Raising a lower bound with many small moment matrices: one C–H σ bond and one Mg–C σ bond of methylmagnesium chloride

Methylmagnesium chloride (CH₃ClMg, SMILES C[Mg]Cl). Bond lengths in Å: C–Mg 2.09; C–H6 1.08. We keep 4 electrons in 4 localized RHF/6-31G orbitals, and freeze the other 34. Filled in the mean field: 1 = σ(C–H6), 2 = σ(C–Mg). Empty: 3 = σ*(C–Mg), 4 = σ*(C–H6).

Let a_p and b_p remove an up and a down electron from orbital p, and E_pq = a_p†a_q + b_p†b_q. Then H = Σ h_pq E_pq + ½ Σ (pq|rs) (E_pq E_rs − δ_qr E_ps) is defined by these rounded integrals, with h_pq = h_qp and (pq|rs) = (qp|rs) = (rs|pq). Any others are set to zero. That can drop small repulsion integrals, apart from their mean field, which we add to h. With that and the rounding, this H is only a model of the active space. Energies are in millihartree.
h11 = −2080, h22 = −1703, h33 = −1067, h44 = −1211, h12 = −124, h13 = −42, h14 = −139, h23 = −297, h24 = −38, h34 = −44
(11|11) = 671, (11|22) = 395, (11|33) = 319, (11|44) = 631, (22|22) = 508, (22|33) = 389, (22|44) = 400, (33|33) = 334, (33|44) = 325, (44|44) = 642
(12|12) = 24, (13|13) = 12, (14|14) = 156, (23|23) = 91, (24|24) = 22, (34|34) = 13
(11|12) = 11, (11|13) = 12, (11|14) = −9, (11|23) = 106, (11|24) = 22, (11|34) = −5, (22|12) = 26, (22|13) = 18, (22|14) = 83, (22|23) = 99, (22|24) = 3, (22|34) = −3, (33|12) = 15, (33|13) = 11, (33|14) = 61, (33|23) = 56, (33|34) = −4, (44|12) = 4, (44|13) = 9, (44|14) = −18, (44|23) = 114, (44|24) = 14, (44|34) = −11
(12|13) = 14, (12|14) = 9, (12|23) = 5, (12|24) = 17, (12|34) = 13, (13|14) = 3, (13|23) = 5, (13|24) = 12, (13|34) = 10, (14|23) = 45, (14|24) = −11, (23|34) = −3, (24|34) = 14

E₀ is the lowest energy of this finite-basis H for 4 electrons with total spin 0. ⟨H⟩ is linear in the moments γ_pq = ⟨E_pq⟩ and Γ(pq|rs) = ⟨E_pq E_rs⟩ − δ_qr γ_ps, the spin-free one- and two-electron reduced density matrices (RDMs). As H is real, we can take the state to be real, with γ_pq = γ_qp and Γ(pq|rs) = Γ(rs|pq) = Γ(qp|sr). Minimizing ⟨H⟩ over all values of the moments that meet a chosen set of necessary conditions is a semidefinite program, and gives a lower bound (the variational 2-RDM method, or bootstrap).

Our operators are the excitations E_pq, the triplet excitations M_pq = √6 b_p†a_q, the singlet pairs S_pq = b_q a_p + b_p a_q, the triplet pairs T_pq = √6 a_q a_p, the hole pairs S† and T†, and c_p = √2 a_p and c†. The square roots only clear fractions. Averaging a state over all directions of its spin leaves γ and Γ unchanged, so we always do so, for trial states too. Then γ and Γ determine the averages of our operators' products. Normal ordering gives
⟨S_pq†S_rs⟩ = Γ(pr|qs) + Γ(ps|qr)
For holes, add 2δ_pq w_rs + 2δ_rs w_pq − δ_ps w_rq − δ_rq w_ps to each Γ(pq|rs), where w = δ − γ.

The N-representability conditions that we impose are:
- Sum rules, two for the number of electrons and one for the total spin: Σ γ_pp = 4, Σ_r Γ(pq|rr) = 3γ_pq and Σ_r Γ(pr|rq) = 0.
- Box bounds: 0 ≤ γ_pp ≤ 2, 0 ≤ Γ(pp|qq) ≤ 4, and any other γ is within ±1 and Γ within ±2.
- ⟨A†A⟩ ≥ 0 for each single operator A above.
- The square O†O has ⟨O†O⟩ ≥ 0 for every real combination O of the operators in a chosen basis, so that their moment matrix ⟨A†B⟩ is positive semidefinite. It has a block for each type of operator, and the constant 1 counts as type E. Complete blocks give the P (S, T), Q (S†, T†) and G (E, M) conditions.

This H is small enough to diagonalize, so we do that first. To make a trial state, we take the main kets of the exact lowest state, and optimize and round their amplitudes. This trial state, which we don't normalize, gives an upper bound. In its kets, pq creates the singlet pair a_p†b_q† + a_q†b_p†, and pp creates a_p†b_p†.
ψ = 200|11 22⟩ − 21|11 33⟩ − 18|22 44⟩ + 3|12 34⟩ − 3|14 23⟩ − 2|11 23⟩ − 2|11 44⟩ − 2|12 44⟩ + 2|33 44⟩ − |22 33⟩
Its energy is U ≈ −4882.851, and its correlation energy, counted from its first ket, is 28. The orbitals hold 1.98, 1.98, 0.02 and 0.02 electrons. By the gap we mean U minus the lower bound, and by a gain or loss a rise or fall of the lower bound. We also solve with complete blocks beforehand, and use that bound and E₀ to judge our progress and decide when to stop.

We start with these operators in the basis:
Complete blocks: M, S, T, T†
The bound is then −4918.2.

Small matrices are cheaper than large ones, so instead of enlarging that basis we now choose small sets of operators of one type, and require each set's own moment matrix to be positive semidefinite. Sets may overlap. A step can start a new set, extend one, or merge two, and its cost is the number of new entries below the diagonal. At each step we look for moves that would rule out the current minimizer, and shortlist them by cheap estimates that use ψ. We try each candidate by solving again, and keep the one that gains most for its cost. Those that we show or work through are picked afterwards: the best of each sort of move, and a random sample of the others. Choices are made before rounding, and ties or very near ties are broken arbitrarily. Gains, losses and computed bounds follow from the rounded gaps, so a very small gain or loss shows as zero. Moments, matrix entries, weights and other diagnostics are each rounded from unrounded values, so they can disagree in the last digits, or show as zero when small. Numbers are computed in floating point unless they are called proved. Proved bounds are rounded outwards, and the windows between them come from the printed numbers, as do percentages. By the minimizer we mean the optimal moments, taken near their analytic centre if they aren't unique.

Steps 1 to 9, showing only what we keep:
step | gap | choice | cost | gain
1 | 35.3 | start {E14, E32} | 1 | 15.6
2 | 19.68 | add E41 to {E14, E32} | 2 | 10.29
3 | 9.39 | start {S11†, S44†} | 1 | 1.14
4 | 8.25 | add E23 to {E14, E32, E41} | 3 | 3.53
5 | 4.72 | start {E21, E34} | 1 | 0.59
6 | 4.13 | add S22† to {S11†, S44†} | 2 | 0.54
7 | 3.59 | add S33† to {S11†, S22†, S44†} | 3 | 0.40
8 | 3.19 | add E13 to {E14, E23, E32, E41} | 4 | 0.24
9 | 2.954 | start {E12, E13, E43} | 3 | 0.162

The dual solution is a certificate: it writes ⟨H⟩ as the bound plus nonnegative terms, such as weighted squares. A term's slack is its value in ψ, so the slacks add up to the gap and show where the bound, or ψ, falls short. In a tight certificate, an operator's square can therefore have a large weight only if the operator nearly annihilates ψ. A certificate's split into squares isn't unique, so squares that we quote in different places can come from different splits.

Step 10. The gap is 2.792. We try 18 candidates, and show 8.
Slack in each block or other part of the certificate, leaving out any that rounds to zero: E 0.75, M 0.80, S 0.50, S† 0.07, T 0.34, T† 0.33.
Terms with most slack, taking at most one from each block: the square of E12 + 0.84 E43 + 0.35 E13 with weight 52 has 0.5; the square of M22 + 0.63 M11 + 0.41 M24 + 0.3 M23 + … with weight 44 has 0.44; the square of S23 + 0.77 S14 − 0.26 S33 − 0.14 S24 + … with weight 60 has 0.31.
For A = S11†, B = S44† and C = S34†,
⟨A†A⟩ = 4 − 4γ11 + 2Γ(11|11) = 0.03433
⟨A†B⟩ = 2Γ(14|14) = −0.3671, ⟨B†B⟩ = 4 − 4γ44 + 2Γ(44|44) = 3.954
⟨A†C⟩ = 2Γ(13|14) = −0.034, ⟨B†C⟩ = −2γ34 + 2Γ(34|44) = 0.00, ⟨C†C⟩ = 2 − γ33 − γ44 + Γ(33|44) + Γ(34|43) = 1.96
So O = A + 0.09B + 0.02C has ⟨O†O⟩ = −0.00030, against 0.00089 in ψ.
candidate | a violated O | ⟨O†O⟩ | in ψ | cost | gain
merge {E21, E34} and {E12, E13, E43} | E12 − E34 − 0.8 E21 + 0.8 E43 + 0.2 E13 | −0.016 | 0.014 | 6 | 0.169
merge {E21, E34} and {E13, E14, E23, E32, E41} | E14 + 0.34 E23 + 0.11 E41 + 0.1 E13 + 0.1 E21 + 0.09 E32 | −0.00041 | 0.0010 | 10 | 0.066
add E22 to {E13, E14, E23, E32, E41} | E23 + 0.12 E32 + 0.05 E41 + 0.02 E22 | −0.0016 | 0.0011 | 5 | 0.211
add E21 to {E12, E13, E43} | E12 + 0.8 E43 + 0.3 E13 − 0.2 E21 | −0.00076 | 0.010 | 3 | 0.031
add E34 to {E12, E13, E43} | E12 + 0.9 E43 + 0.3 E13 − 0.3 E34 | −0.0012 | 0.011 | 3 | 0.048
add S34† to {S11†, S22†, S33†, S44†} | S22† + 0.12 S33† + 0.02 S34† + 0.02 S44† | −0.00072 | 0.0021 | 4 | 0.060
start {S11†, S12†, S44†} | S11† − 0.6 S12† + 0.1 S44† | −0.0074 | 0.0017 | 3 | 0.078
start {S11†, S14†, S44†} | S11† − 0.8 S14† + 0.1 S44† | −0.0044 | 0.0033 | 3 | 0.041
We add E22 to {E13, E14, E23, E32, E41}.

Step 11. The gap is 2.581. We try 18 candidates, and show 8.
The minimizer has Γ(11|12) = 0.0029 (0.0002 in ψ; coefficient 22 in ⟨H⟩, counting every term with this moment) and Γ(14|24) = 0.035 (0.020 in ψ; coefficient −22 in ⟨H⟩). For A = S11†, B = S12† and C = S44†,
⟨A†A⟩ = 4 − 4γ11 + 2Γ(11|11) = 0.0341
⟨A†B⟩ = −2γ12 + 2Γ(11|12) = 0.0027, ⟨B†B⟩ = 2 − γ11 − γ22 + Γ(11|22) + Γ(12|21) = 0.011
⟨A†C⟩ = 2Γ(14|14) = −0.366, ⟨B†C⟩ = 2Γ(14|24) = 0.070, ⟨C†C⟩ = 4 − 4γ44 + 2Γ(44|44) = 3.95
So O = A − 0.6B + 0.1C has ⟨O†O⟩ = −0.0073, against 0.0017 in ψ.
candidate | a violated O | ⟨O†O⟩ | in ψ | cost | gain
merge {E21, E34} and {E12, E13, E43} | E12 − E34 − 0.8 E21 + 0.8 E43 + 0.01 E13 | −0.016 | 0.014 | 6 | 0.157
merge {E21, E34} and {E13, E14, E22, E23, E32, E41} | (no short one found with round coefficients and a sizeable violation) | – | – | 12 | 0.069
add E34 to {E12, E13, E43} | E12 + 0.9 E43 − 0.2 E34 | −0.00053 | 0.011 | 3 | 0.040
add E42 to {E12, E13, E43} | E12 + 0.9 E43 + 0.4 E13 + 0.02 E42 | −0.00059 | 0.010 | 3 | 0.025
add E21 to {E13, E14, E22, E23, E32, E41} | E14 + 0.1 E21 + 0.09 E41 + 0.05 E32 | −0.00025 | 0.00066 | 6 | 0.044
add E42 to {E13, E14, E22, E23, E32, E41} | E14 − 0.4 E23 + 0.07 E41 − 0.02 E42 | −0.00071 | 0.00040 | 6 | 0.156
add S24† to {S11†, S22†, S33†, S44†} | S11† + 0.2 S24† + 0.09 S44† | −0.00095 | 0.0010 | 4 | 0.032
start {S11†, S12†, S44†} | S11† − 0.6 S12† + 0.1 S44† | −0.0073 | 0.0017 | 3 | 0.078
We merge {E21, E34} and {E12, E13, E43}.

Step 12. The gap is 2.424. We try 18 candidates, and show 7.
candidate | a violated O | ⟨O†O⟩ | in ψ | cost | gain
merge {E13, E14, E22, E23, E32, E41} and {E12, E13, E21, E34, E43} | (no short one found with round coefficients and a sizeable violation) | – | – | 20 | 0.062
add E24 to {E13, E14, E22, E23, E32, E41} | E14 − 0.7 E24 − 0.4 E23 + 0.09 E41 | −0.0023 | 0.0011 | 6 | 0.070
add E42 to {E13, E14, E22, E23, E32, E41} | E14 − 0.4 E23 + 0.07 E41 − 0.02 E42 | −0.00078 | 0.00040 | 6 | 0.164
add S12† to {S11†, S22†, S33†, S44†} | S11† − 0.5 S12† + 0.1 S44† | −0.0048 | 0.0012 | 4 | 0.089
add S14† to {S11†, S22†, S33†, S44†} | S11† − 0.8 S14† + 0.1 S44† | −0.0049 | 0.0033 | 4 | 0.128
start {S11†, S12†, S44†} | S11† − 0.5 S12† + 0.1 S44† | −0.0048 | 0.0012 | 3 | 0.078
start {S11†, S23†, S44†} | S11† + 0.7 S23† + 0.1 S44† | −0.0059 | 0.0026 | 3 | 0.046
We add S14† to {S11†, S22†, S33†, S44†}.

Step 13. The gap is 2.296. We try 18 candidates, and show 6.
candidate | a violated O | ⟨O†O⟩ | in ψ | cost | gain
merge {E13, E14, E22, E23, E32, E41} and {E12, E13, E21, E34, E43} | E12 − E34 − 0.8 E21 + 0.8 E43 − 0.4 E14 + 0.3 E23 | −0.0012 | 0.016 | 20 | 0.070
add E11 to {E13, E14, E22, E23, E32, E41} | E14 − 0.15 E11 + 0.15 E22 + 0.1 E41 + 0.05 E32 | −0.0017 | 0.0023 | 6 | 0.178
add E31 to {E13, E14, E22, E23, E32, E41} | E14 + 0.09 E41 + 0.05 E32 + 0.01 E31 | −0.00016 | 0.00060 | 6 | 0.037
add E41 to {E12, E13, E21, E34, E43} | E13 + 0.8 E12 + 0.76 E43 + 0.01 E41 | −0.00023 | 0.0074 | 5 | 0.006
add S12† to {S11†, S14†, S22†, S33†, S44†} | S11† − 0.6 S12† + 0.1 S44† | −0.0067 | 0.0017 | 5 | 0.117
start {S11†, S12†, S44†} | S11† − 0.6 S12† + 0.1 S44† | −0.0067 | 0.0017 | 3 | 0.041
We add E11 to {E13, E14, E22, E23, E32, E41}.

Step 14. The gap is 2.118. We try 18 candidates, and show 5.
candidate | a violated O | ⟨O†O⟩ | in ψ | cost | gain
merge {E12, E13, E21, E34, E43} and {E11, E13, E14, E22, E23, E32, E41} | (no short one found with round coefficients and a sizeable violation) | – | – | 24 | 0.049
add E31 to {E11, E13, E14, E22, E23, E32, E41} | E14 + 0.09 E41 + 0.05 E32 − 0.04 E11 + 0.04 E22 + 0.01 E31 | −0.00019 | 0.00071 | 7 | 0.042
add E33 to {E11, E13, E14, E22, E23, E32, E41} | E23 + 0.3 E13 + 0.11 E32 + 0.052 E41 − 0.04 E33 + 0.013 E11 | −0.000049 | 0.00043 | 7 | 0.007
add S12† to {S11†, S14†, S22†, S33†, S44†} | S11† − 0.7 S12† + 0.1 S44† | −0.0071 | 0.0022 | 5 | 0.102
start {S11†, S12†, S44†} | S11† − 0.7 S12† + 0.1 S44† | −0.0071 | 0.0022 | 3 | 0.037
We add S12† to {S11†, S14†, S22†, S33†, S44†}.

Step 15. The gap is 2.016. We try 18 candidates, and show 7.
The minimizer has Γ(12|13) = −0.0020 (−0.0001 in ψ; coefficient 28 in ⟨H⟩) and γ33 = 0.029 (0.025 in ψ). For A = S11†, B = S23† and C = S44†,
⟨A†A⟩ = 4 − 4γ11 + 2Γ(11|11) = 0.0336
⟨A†B⟩ = 2Γ(12|13) = −0.0040, ⟨B†B⟩ = 2 − γ22 − γ33 + Γ(22|33) + Γ(23|32) = 0.0040
⟨A†C⟩ = 2Γ(14|14) = −0.362, ⟨B†C⟩ = 2Γ(24|34) = 0.000, ⟨C†C⟩ = 4 − 4γ44 + 2Γ(44|44) = 3.95
So O = A + 0.7B + 0.1C has ⟨O†O⟩ = −0.0029, against 0.0026 in ψ.
candidate | a violated O | ⟨O†O⟩ | in ψ | cost | gain
merge {E12, E13, E21, E34, E43} and {E11, E13, E14, E22, E23, E32, E41} | (no short one found with round coefficients and a sizeable violation) | – | – | 24 | 0.032
add E31 to {E11, E13, E14, E22, E23, E32, E41} | E14 + 0.09 E41 + 0.05 E32 − 0.04 E11 + 0.04 E22 + 0.01 E31 | −0.00010 | 0.00071 | 7 | 0.025
add E42 to {E11, E13, E14, E22, E23, E32, E41} | E14 + 0.09 E41 + 0.05 E32 − 0.02 E42 | −0.00035 | 0.00040 | 7 | 0.128
add S24† to {S11†, S12†, S14†, S22†, S33†, S44†} | S11† − 0.4 S14† − 0.1 S12† + 0.1 S24† + 0.09 S44† | −0.00024 | 0.0012 | 6 | 0.008
add S34† to {S11†, S12†, S14†, S22†, S33†, S44†} | S11† + 0.7 S12† + 0.08 S44† + 0.06 S34† | −0.0013 | 0.0018 | 6 | 0.012
start {E13, E24} | E24 + 0.8 E13 | −0.00040 | 0.00074 | 1 | 0.001
start {S11†, S23†, S44†} | S11† + 0.7 S23† + 0.1 S44† | −0.0029 | 0.0026 | 3 | 0.018
We add E42 to {E11, E13, E14, E22, E23, E32, E41}.

Step 16. The gap is 1.888. We try 18 candidates, and show 7.
candidate | a violated O | ⟨O†O⟩ | in ψ | cost | gain
merge {E12, E13, E21, E34, E43} and {E11, E13, E14, E22, E23, E32, E41, E42} | (no short one found with round coefficients and a sizeable violation) | – | – | 28 | 0.036
add E24 to {E12, E13, E21, E34, E43} | E24 + 0.9 E13 | −0.0012 | 0.00078 | 5 | 0.057
add E31 to {E12, E13, E21, E34, E43} | E12 − E34 − 0.84 E21 + 0.84 E43 + 0.01 E31 | −0.00015 | 0.014 | 5 | 0.004
add E41 to {E12, E13, E21, E34, E43} | E13 + 0.6 E12 + 0.5 E43 + 0.01 E41 | −0.00016 | 0.0039 | 5 | 0.003
add E33 to {E11, E13, E14, E22, E23, E32, E41, E42} | (no short one found with round coefficients and a sizeable violation) | – | – | 8 | 0.009
add S24† to {S11†, S12†, S14†, S22†, S33†, S44†} | S11† − 0.4 S14† − 0.1 S12† + 0.1 S24† + 0.09 S44† | −0.00022 | 0.0012 | 6 | 0.006
start {E13, E24} | E24 + 0.9 E13 | −0.0012 | 0.00078 | 1 | 0.008
We add E24 to {E12, E13, E21, E34, E43}.

Step 17. The gap is 1.831. We try 18 candidates, and show 6.
The minimizer has Γ(12|13) = −0.0016 (−0.0001 in ψ; coefficient 28 in ⟨H⟩) and γ33 = 0.029 (0.025 in ψ). For A = S11†, B = S23† and C = S44†,
⟨A†A⟩ = 4 − 4γ11 + 2Γ(11|11) = 0.0340
⟨A†B⟩ = 2Γ(12|13) = −0.0033, ⟨B†B⟩ = 2 − γ22 − γ33 + Γ(22|33) + Γ(23|32) = 0.0032
⟨A†C⟩ = 2Γ(14|14) = −0.365, ⟨B†C⟩ = 2Γ(24|34) = 0.000, ⟨C†C⟩ = 4 − 4γ44 + 2Γ(44|44) = 3.96
So O = A + 0.7B + 0.1C has ⟨O†O⟩ = −0.0025, against 0.0026 in ψ.
candidate | a violated O | ⟨O†O⟩ | in ψ | cost | gain
merge {E11, E13, E14, E22, E23, E32, E41, E42} and {E12, E13, E21, E24, E34, E43} | (no short one found with round coefficients and a sizeable violation) | – | – | 35 | 0.148
add E21 to {E11, E13, E14, E22, E23, E32, E41, E42} | (no short one found with round coefficients and a sizeable violation) | – | – | 8 | 0.012
add E11 to {E12, E13, E21, E24, E34, E43} | (no short one found with round coefficients and a sizeable violation) | – | – | 6 | 0.001
add E42 to {E12, E13, E21, E24, E34, E43} | E13 + E24 + 0.6 E12 + 0.5 E43 + 0.03 E42 | −0.0020 | 0.0045 | 6 | 0.053
add E44 to {E12, E13, E21, E24, E34, E43} | E13 + 0.8 E24 + 0.65 E12 + 0.5 E43 − 0.07 E44 | −0.00015 | 0.0046 | 6 | 0.005
start {S11†, S23†, S44†} | S11† + 0.7 S23† + 0.1 S44† | −0.0025 | 0.0026 | 3 | 0.006
We add E42 to {E12, E13, E21, E24, E34, E43}.

Step 18. The gap is 1.778. We try 18 candidates, and show 7.
Slack by part: E 0.64, M 0.21, S 0.32, S† 0.09, T 0.26, T† 0.26.
Terms with most slack: the square of E12 − 0.98 E34 + 0.86 E43 − 0.79 E21 + … with weight 26 has 0.36; the square of T14 − 0.64 T23 − 0.06 T24 − 0.04 T13 + … with weight 44 has 0.19.
The minimizer has Γ(12|13) = −0.0020 (−0.0001 in ψ; coefficient 28 in ⟨H⟩) and γ33 = 0.029 (0.025 in ψ). For A = S11†, B = S23† and C = S44†,
⟨A†A⟩ = 4 − 4γ11 + 2Γ(11|11) = 0.0339
⟨A†B⟩ = 2Γ(12|13) = −0.0040, ⟨B†B⟩ = 2 − γ22 − γ33 + Γ(22|33) + Γ(23|32) = 0.0029
⟨A†C⟩ = 2Γ(14|14) = −0.365, ⟨B†C⟩ = 2Γ(24|34) = 0.000, ⟨C†C⟩ = 4 − 4γ44 + 2Γ(44|44) = 3.96
So O = A + 0.7B + 0.1C has ⟨O†O⟩ = −0.0037, against 0.0026 in ψ.
candidate | a violated O | ⟨O†O⟩ | in ψ | cost | gain
merge {E11, E13, E14, E22, E23, E32, E41, E42} and {E12, E13, E21, E24, E34, E42, E43} | (no short one found with round coefficients and a sizeable violation) | – | – | 30 | 0.095
add E21 to {E11, E13, E14, E22, E23, E32, E41, E42} | (no short one found with round coefficients and a sizeable violation) | – | – | 8 | 0.013
add E24 to {E11, E13, E14, E22, E23, E32, E41, E42} | E14 − 0.8 E24 + 0.1 E41 + 0.04 E32 − 0.02 E42 | −0.0027 | 0.00033 | 8 | 0.055
add E44 to {E11, E13, E14, E22, E23, E32, E41, E42} | (no short one found with round coefficients and a sizeable violation) | – | – | 8 | 0.027
add E11 to {E12, E13, E21, E24, E34, E42, E43} | (no short one found with round coefficients and a sizeable violation) | – | – | 7 | 0.002
add S23† to {S11†, S12†, S14†, S22†, S33†, S44†} | S11† + 0.7 S23† + 0.1 S44† | −0.0037 | 0.0026 | 6 | 0.019
start {S11†, S23†, S44†} | S11† + 0.7 S23† + 0.1 S44† | −0.0037 | 0.0026 | 3 | 0.011
We add E24 to {E11, E13, E14, E22, E23, E32, E41, E42}.

Step 19. The gap is 1.723. We try 18 candidates, and show 7.
The off-diagonal moments that lower the minimizer's energy most, relative to ψ, are Γ(23|23) = −0.224 (−0.207 in ψ; coefficient 91 in ⟨H⟩), Γ(11|23) = −0.041 (−0.035 in ψ; coefficient 212 in ⟨H⟩) and Γ(14|14) = −0.183 (−0.178 in ψ; coefficient 156 in ⟨H⟩).
candidate | a violated O | ⟨O†O⟩ | in ψ | cost | gain
merge {E12, E13, E21, E24, E34, E42, E43} and {E11, E13, E14, E22, E23, E24, E32, E41, E42} | (no short one found with round coefficients and a sizeable violation) | – | – | 24 | 0.040
add E33 to {E12, E13, E21, E24, E34, E42, E43} | E13 + 0.9 E24 + 0.55 E34 + 0.46 E21 − 0.04 E33 + 0.023 E42 | −0.000064 | 0.0040 | 7 | 0.003
add E44 to {E12, E13, E21, E24, E34, E42, E43} | E13 + 0.9 E24 + 0.6 E12 + 0.5 E43 − 0.06 E44 + 0.03 E42 | −0.00013 | 0.0044 | 7 | 0.005
add E33 to {E11, E13, E14, E22, E23, E24, E32, E41, E42} | E23 + 0.113 E32 − 0.06 E33 + 0.044 E41 + 0.04 E11 − 0.027 E22 | −0.000038 | 0.00039 | 9 | 0.008
add S23† to {S11†, S12†, S14†, S22†, S33†, S44†} | S11† + 0.7 S23† + 0.1 S44† | −0.0028 | 0.0026 | 6 | 0.021
add S34† to {S11†, S12†, S14†, S22†, S33†, S44†} | S11† + 0.5 S12† + 0.09 S44† + 0.04 S34† | −0.0014 | 0.00082 | 6 | 0.020
start {S11†, S23†, S44†} | S11† + 0.7 S23† + 0.1 S44† | −0.0028 | 0.0026 | 3 | 0.007
We add S23† to {S11†, S12†, S14†, S22†, S33†, S44†}.

Steps 20 to 22, showing only what we keep:
step | gap | choice | cost | gain
20 | 1.702 | add S34† to {S11†, S12†, S14†, S22†, S23†, S33†, S44†} | 7 | 0.036
21 | 1.666 | add E44 to {E11, E13, E14, E22, E23, E24, E32, E41, E42} | 9 | 0.033
22 | 1.633 | add the constant to {E11, E13, E14, E22, E23, E24, E32, E41, E42, E44} | 10 | 0.266

We stop here, because the gap meets our target of 1.402. We did try 12 more candidates, which would have gained up to 0.328, but we leave them out. We end with 3 sets and 104 entries, for which the bound is −4884.218 and the gap is 1.367:
set | loss if removed
E12, E13, E21, E24, E34, E42, E43 | 1.152
1, E11, E13, E14, E22, E23, E24, E32, E41, E42, E44 | 33.8
S11†, S12†, S14†, S22†, S23†, S33†, S34†, S44† | 1.286
Merging all the sets of each type would take 133 entries and leave a gap of 1.039.

Completing every block, which gives all of P, Q and G, would leave a gap of 1.020. Adding the T1 and T2 conditions as well, ⟨O†O + OO†⟩ ≥ 0 for every cubic O, would leave 0.149.

The sum-of-squares certificate for the conditions that we chose, rounded to rational numbers and verified in exact arithmetic, proves E₀ ≥ −4884.219. These are some of its main squares:
weight | operator | slack
452 | E14 − 0.17 E11 − 0.16 E44 + 0.27 + … | 0.10
190 | E23 + 0.41 E44 + 0.4 E11 − 0.84 + … | 0.10
72 | M14 + 0.23 M23 − 0.21 M22 − 0.12 M33 + … | 0.05
57 | E11 + 0.98 E44 − 0.17 E13 − 2.02 + … | 0.04
34 | S22† + 0.49 S11† + 0.39 S12† + 0.37 S23† + … | 0.05
33 | S44 + 0.42 S33 + 0.17 S14 + 0.15 S23 + … | 0.04
The sum E11 + E44 counts the electrons in σ(C–H6) and σ*(C–H6) together, and that number fluctuates much less than its parts: its variance is 0.00068 in ψ, against 0.035 for E11 alone.
The sum E11 + E44 counts the electrons in σ(C–H6) and σ*(C–H6) together, and that number fluctuates much less than its parts: its variance is 0.00068 in ψ, against 0.036 for E44 alone.
Since M14 puts an electron into the nearly full σ(C–H6), it nearly annihilates ψ, and its square averages to only 0.050 there.

With the trial state, we have proved −4884.219 ≤ E₀ ≤ −4882.851, a window of 1.368, or 4.9% of ψ's correlation energy. Our earlier diagonalization gave E₀ ≈ −4882.998, so the lower bound is off by 1.221 and the upper by 0.147.